Two fermions and an impurity in a one-dimensional trap

Two identical fermions A of mass 1 and an atom B of mass 4 move on a continuous line, each in a harmonic trap with ħ = ω = 1. Pairs repel by gδ(x − x′), with g(AB) = 10. E is the lowest level of even parity of the internal motion, without the centre of mass's ½.

Bounds are rounded outwards (lower ones down, upper ones up). Gaps come from the printed numbers.

In mass-scaled coordinates this is a plane oscillator, where a pair of reduced mass μ makes a δ line of strength γ = g√μ: 10√(4/5) = 8.9443 for AB. Each ordering fills a wedge of angle φ, with cos²φ = (1/2) × (4/5)/1² = 2/5 (50.768°) for AAB and cos²φ = (4/5) × (4/5)/4² = 1/25 (78.463°) for ABA. Free levels are 3, 5, 5, 7, 7, 7, 9, 9, …, and hard cores on all three pairs give 1 + 180°/50.768° in AAB, so 3 ≤ E ≤ 4.546.

In the free state with (1, 1) quanta along and across AA, √π V = 2 × 8.9443 × 18/25 ≈ 12.880, so first order estimates 3 + 12.880/√π = 10.267, beyond even the hard-core value.

Weinstein weakens each line by letting it act on only n Hermite modes. With G their free resolvent, each negative eigenvalue of 1/γ + G(ε) is a level lifted above ε. Take ε = 3.54 and the mode exp(−x²/2), which leaves 3.04 for the motion across. On one line G = Γ(−1.27)/2Γ(−0.77) = −0.355270. Between lines √π G = Σⱼ C(2j, j) 4⁻ʲ cos²ʲφ/(2j + 1 − ε):
AB and the other AB: −1/2.54 − (1/50)/0.54 + (3/5000)/1.46 + 2.00×10⁻⁵/3.46 + 7.00×10⁻⁷/5.46 + …, so the whole series gives G = −0.242783.
On the normalized difference of the AB modes, 1/γ + G = 0.111803 − 0.355270 + 0.242783 ≈ −0.00068. Of one free level under 3.54, none can stay, so E ≥ 3.54. At 3.59, 0.048 lifts zero of one, too few.

Rayleigh–Ritz with polynomials in each wedge's polar coordinates gives upper bounds. Gaps are relative to the shift from 3, about 1.40.
n | trial functions | lower | upper | gap | time
1 | hard cores | 3.54 | 4.55 | 72% | 40 ms
2 | hard cores | 4.38 | 4.55 | 12% | 40 ms
4 | 36 | 4.39944 | 4.39964 | 0.014% | 40 ms
8 | 78 | 4.3995832 | 4.3995892 | 0.00043% | 50 ms
16 | 170 | 4.39958854 | 4.39958891 | 2.6×10⁻⁵% | 80 ms
So 4.39958854 ≤ E ≤ 4.39958891.

The same methods enclose the other low levels of this symmetry.
level | free | bounds (lower at n = 8) | all cores hard
second | 5 | [5.421951, 5.421953] | 1 + 360°/78.463° ≈ 5.588 in ABA
third | 5 | [6.374835, 6.374871] | 3 + 180°/50.768° ≈ 6.546 in AAB
fourth | 7 | [7.401909, 7.401918] | 3 + 360°/78.463° ≈ 7.588 in ABA
fifth | 7 | [7.918184, 7.918185] | 1 + 360°/50.768° ≈ 8.091 in AAB
sixth | 7 | [8.35281, 8.35296] | 5 + 180°/50.768° ≈ 8.546 in AAB

Scaling all couplings:
g(AB) | lower at n = 16 | upper
1 | 3.5571116 | 3.5571117
5 | 4.2448010 | 4.2448014
20 | 4.4751917 | 4.4751922
100 | 4.5320002 | 4.5320006